Two-electron density-matrix bounds for 6-fluorofulvene (C₆H₅F) with C1–H1 at 1.3 Å, (10e, 9o)

The model geometry is planar Cs, with these bond lengths in Å: C1–C2 1.34; C1–C5 1.46; C2–C3 1.46; C3–C4 1.34; C4–C5 1.46; C5–C6 1.33; C6–F 1.33; C1–H1 1.07; C2–H2 1.07; C3–H3 1.07; C4–H4 1.07; C6–H5 1.08. Angles: C5–C1–C2 108°, C3–C2–C1 109°, C6–C5–C1 125°, F–C6–C5 123°, H1–C1–C2 128°, H2–C2–C1 127°, H3–C3–C2 124°, H4–C4–C5 124°, H5–C6–C5 125°. Dihedral: F–C6–C5–C1 180°. From there C1–H1 is set to 1.3 Å, the pieces moving rigidly. H is the Coulomb Hamiltonian of 10 electrons in the 9 natural orbitals of a ¹A′ CASSCF/6-31G solution, with 20 inner orbitals (20 a′) kept full. This finite model is defined by its integrals in double precision, and its lower bounds say nothing about the continuum.

Orbitals (Cs labels; main atomic weights):
1 (a″): F 2pπ
2 (a′): σ(C1–H1); H1 1s 46%, C1 2p 39%
3 (a″): π(C–C); C5 2p 25%, C4 2p 18%, C1 2p 17%
4 (a″): π(C1–C2, C3–C4); C1 2p 34%, C2 2p 27%, C4 2p 26%
5 (a″): π(C–C); C6 2p 34%, C3 2p 26%, C5 2p 23%
6 (a″): mixed π; C6 2p 30%, C1 2p 16%, C4 2p 16%
7 (a″): π*(C–C); C2 2p 34%, C3 2p 30%, C1 2p 20%
8 (a″): π*(C–C); C5 2p 42%, C6 2p 21%, C4 2p 18%
9 (a′): σ*(C1–H1); H1 1s 53%, C1 2p 28%

The determinant Φ with occupations |222220000⟩ lies at −329.3502 hartree. E is H's lowest singlet eigenvalue, in millihartree (mEh) from there, and −E will be called the correlation energy. How closely does each positivity condition bound E, and what does it forbid?

Energy bounds are rounded outwards (lower ones down, upper ones up). The gaps and percentages that follow come from the printed numbers, and are rounded down where marked ≥.

⟨H⟩ is linear in the one- and two-electron density matrices (the moments), so its minimum under conditions that every state obeys is a lower bound, here certified in interval arithmetic. The minimizing moments are called the optimum. With annihilators a, occupations n = a†a and their total N, ⟨B†B⟩ ≥ 0 for any linear combination B of monomials aa (D), a†a† (Q) or a†a (G). For aaa (T1) or a†aa (T2), the three-electron terms cancel in ⟨B†B + BB†⟩ ≥ 0. The moments are spin-invariant, and obey the sum rules ⟨X(N − 10)⟩ = ⟨XS_z⟩ = 0 for X = 1 or a†a. So the 10 electrons form 15 singlet and 30 triplet pairs, and the 8 holes 10 and 18. The 990 distinct moments fill blocks of these sizes.
operators | A′ | A″
D, Q, spin 0 | 31 | 14
D, Q, spin 1 | 22 | 14
G, spin 0 | 53 | 28
G, spin 1 | 53 | 28
T1, spin 1/2 | 100 | 140
T1, spin 3/2 | 42 | 42
T2, spin 1/2 | 302 | 427
T2, spin 3/2 | 142 | 182

H couples Φ by V = 76 mEh to a function with occupations |222202000⟩ that lies Δ = 484 above it, so those two alone reach about Δ/2 − √(V² + Δ²/4) = −12. Full CI (2,744 ¹A′ functions) gives a state Ψ with the leading weights |222220000⟩ 0.847, |222202000⟩ 0.022, |221121100⟩ 0.015, |222022000⟩ 0.015, |202220002⟩ 0.014, |221211010⟩ 0.011 and occupations 2.000, 1.963, 1.944, 1.886, 1.885, 0.151, 0.071, 0.063, 0.037. Ψ proves E ≤ −116.824 and is numerically exact, so a lower bound's gap to that is its own slack. Among cheaper upper bounds, CISD (133 functions) gives −105.6, CISDT (563 functions) gives −106.4 and CISDTQ (1,429 functions) gives −116.39.

In the ladder, Pauli caps each spin orbital at one electron. An eigenvalue is the least value of a condition's mean square over B with coefficients of norm 1, and the last column has those below −10⁻⁵ of the next two conditions, at each optimum.
conditions | E ≥ | gap | gap over −E | seconds | eigenvalues
D | −7613 | 7496.176 | 6417% | 0.3 | Q −4.0, G −20
D+Pauli | −4293 | 4176.176 | 3575% | 0.3 | Q −1.0, G −6.8
DQ | −801 | 684.176 | 586% | 0.5 | G −3.0, T1 −0.50
DG | −135.01 | 18.186 | 16% | 0.5 | Q −0.046, T1 −0.044
DQG | −129.35 | 12.526 | 11% | 0.6 | T1 −0.017, T2 −0.023
DQG+T1 | −120.16 | 3.336 | 2.9% | 1.3 | T2 −0.0052
DQG+T2 | −117.187 | 0.363 | 0.31% | 12 | T1 −0.00001
DQG+T1+T2 | −117.185 | 0.361 | 0.31% | 13 | –

D alone lets orbital 1 [F 2pπ] hold 4.96 electrons, and Pauli closes 44% of the D gap.

The D+Pauli optimum violates Q, for example on orbital 1 [F 2pπ]. For B = a†₁↑a†₁↓, B†B = (1−n₁↑)(1−n₁↓) = 1 − n₁↑ − n₁↓ + n₁↑n₁↓ has the rounded mean 0.000 in Ψ, but −0.992 in that optimum. In all, Q closes 84% of the D+Pauli gap. Imposing this inequality alone gives E ≥ −3586, or 20% of the gain from Q.

The DQ optimum violates G, for example on orbitals 5 [π(C–C)], 8 [π*(C–C)] and 9 [σ*(C1–H1)]. Take B₁ = a†₅↑a₉↓ and B₂ = a†₈↑a₉↓.
rounded mean of | Ψ | DQ
B₁†B₁ = (1−n₅↑)n₉↓ = n₉↓ − n₅↑n₉↓ | 0.001 | −0.056
B₂†B₂ = (1−n₈↑)n₉↓ = n₉↓ − n₈↑n₉↓ | 0.017 | −0.094
B₁†B₂ = −n₉↓a†₈↑a₅↑ | 0.000 | −0.290
The last column's −0.094 for B₂ is already impossible, and the cross term makes it worse. For B = B₁ + B₂, ⟨B†B⟩ = −0.056 − 0.094 − 2×0.290 = −0.730, against 0.018 in Ψ. In all, G closes 98% of the DQ gap. Imposing this 2×2 block alone gains next to nothing. All of G on these 3 orbitals gains next to nothing.

The DG optimum violates Q, for example on orbitals 4 [π(C1–C2, C3–C4)], 5 [π(C–C)] and 6 [mixed π]. Take B₁ = a†₆↑a†₆↓, B₂ = a†₅↑a†₅↓ and B₃ = a†₄↑a†₄↓.
rounded mean of | Ψ | DG
B₁†B₁ = (1−n₆↑)(1−n₆↓) = 1 − n₆↑ − n₆↓ + n₆↑n₆↓ | 0.893 | 0.880
B₂†B₂ = (1−n₅↑)(1−n₅↓) = 1 − n₅↑ − n₅↓ + n₅↑n₅↓ | 0.038 | 0.043
B₃†B₃ = (1−n₄↑)(1−n₄↓) = 1 − n₄↑ − n₄↓ + n₄↑n₄↓ | 0.035 | 0.025
B₁†B₂ = a₆↓a₆↑a†₅↑a†₅↓ = a†₅↑a†₅↓a₆↓a₆↑ | −0.146 | −0.181
B₁†B₃ = a₆↓a₆↑a†₄↑a†₄↓ = a†₄↑a†₄↓a₆↓a₆↑ | −0.118 | −0.092
B₂†B₃ = a₅↓a₅↑a†₄↑a†₄↓ = a†₄↑a†₄↓a₅↓a₅↑ | 0.016 | −0.005
For B = B₁ + 3B₂ + 2B₃, the last column gives ⟨B†B⟩ = 0.880 + 9×0.043 + 4×0.025 − 6×0.181 − 4×0.092 − 12×0.005 = −0.147, against 0.219 in Ψ. In all, Q closes 31% of the DG gap. Imposing this 3×3 block alone gives E ≥ −134.99, or 0.4% of the gain from Q. All of Q on these 3 orbitals gives E ≥ −134.99, or 0.4% of that gain.

The DQG optimum violates T1, for example on orbitals 3, 5 [π(C–C)], 6 [mixed π] and 7 [π*(C–C)]. Take B₁ = a₇↑a₆↑a₃↓ and B₂ = a₇↑a₆↑a₅↓ (braces are anticommutators).
rounded mean of | Ψ | DQG
{B₁†, B₁} = n₃↓n₆↑n₇↑ + (1−n₃↓)(1−n₆↑)(1−n₇↑) = 1 − n₃↓ − n₆↑ − n₇↑ + n₃↓n₆↑ + n₃↓n₇↑ + n₆↑n₇↑ | 0.011 | 0.009
{B₂†, B₂} = n₅↓n₆↑n₇↑ + (1−n₅↓)(1−n₆↑)(1−n₇↑) | 0.014 | 0.002
{B₁†, B₂} = [n₆↑n₇↑ − (1−n₆↑)(1−n₇↑)]a†₃↓a₅↓ = −(1 − n₆↑ − n₇↑)a†₃↓a₅↓ | 0.007 | 0.009
In the last column the cross term's size exceeds the Cauchy–Schwarz limit √(0.009×0.002) = 0.004. For B = B₁ − B₂, ⟨B†B + BB†⟩ = 0.009 + 0.002 − 2×0.009 = −0.007, against 0.011 in Ψ. In all, T1 closes 73% of the DQG gap. Imposing this 2×2 block alone gives E ≥ −129.24, or 1.2% of the gain from T1. All of T1 on these 4 orbitals gives E ≥ −128.80, or 6.0% of that gain.

The DQG optimum violates T2, for example on orbitals 6 [mixed π] and 7 [π*(C–C)]. For B = a†₇↓a₇↑a₆↑, {B†, B} = n₆↑n₇↑(1−n₇↓) + (1−n₆↑)(1−n₇↑)n₇↓ = n₇↓ + n₆↑n₇↑ − n₆↑n₇↓ − n₇↑n₇↓ has the mean 0.006 in Ψ, but −0.004 in that optimum. In all, T2 closes 97% of the DQG gap. Imposing this inequality alone gives E ≥ −129.23, or 1.0% of the gain from T2. All of T2 on these 2 orbitals gives E ≥ −129.22, or 1.1% of that gain.

The DQG+T1 optimum violates T2, for example on orbitals 1 [F 2pπ] and 2 [σ(C1–H1)]. For B = a†₁↓a₂↑a₁↑, {B†, B} = n₁↑(1−n₁↓)n₂↑ + (1−n₁↑)n₁↓(1−n₂↑) = n₁↓ − n₁↑n₁↓ + n₁↑n₂↑ − n₁↓n₂↑ has the mean 0.00004 in Ψ, but −0.00005 in that optimum. In all, T2 closes 89% of the DQG+T1 gap. Imposing this inequality alone gains next to nothing. All of T2 on these 2 orbitals gains next to nothing.

The optima's moments, here and above, are uncertified. In this selection, n with no arrow counts both spins, and S is an orbital's spin.
rounded mean of | Ψ | DQG+T1+T2 | DQG+T1 | DQG | DQ
n₁ | 2.000 | 2.000 | 1.999 | 1.999 | 1.993
n₂ | 1.963 | 1.963 | 1.960 | 1.959 | 1.000
n₃ | 1.944 | 1.944 | 1.944 | 1.938 | 1.004
n₄ | 1.886 | 1.885 | 1.879 | 1.870 | 1.000
n₅ | 1.885 | 1.884 | 1.881 | 1.874 | 1.001
n₆ | 0.151 | 0.153 | 0.160 | 0.171 | 1.001
n₇ | 0.071 | 0.072 | 0.073 | 0.078 | 1.000
n₈ | 0.063 | 0.063 | 0.063 | 0.070 | 1.000
n₉ | 0.037 | 0.037 | 0.039 | 0.041 | 1.000
a†₆↑a†₆↓a₅↓a₅↑ | −0.146 | −0.147 | −0.150 | −0.176 | −0.001
a†₉↑a†₉↓a₂↓a₂↑ | −0.126 | −0.126 | −0.127 | −0.131 | 0.000
a†₆↑a†₆↓a₄↓a₄↑ | −0.118 | −0.118 | −0.112 | −0.096 | −0.100
S₆·S₇ | −0.022 | −0.022 | −0.019 | −0.022 | 0.181
S₆·S₈ | −0.022 | −0.021 | −0.019 | −0.016 | 0.049

So −117.185 ≤ E ≤ −116.824. CISD provably holds at least 105.6/129.35 ≥ 81.6% of the correlation energy by DQG, and 105.6/117.185 ≥ 90.1% by DQG+T1+T2.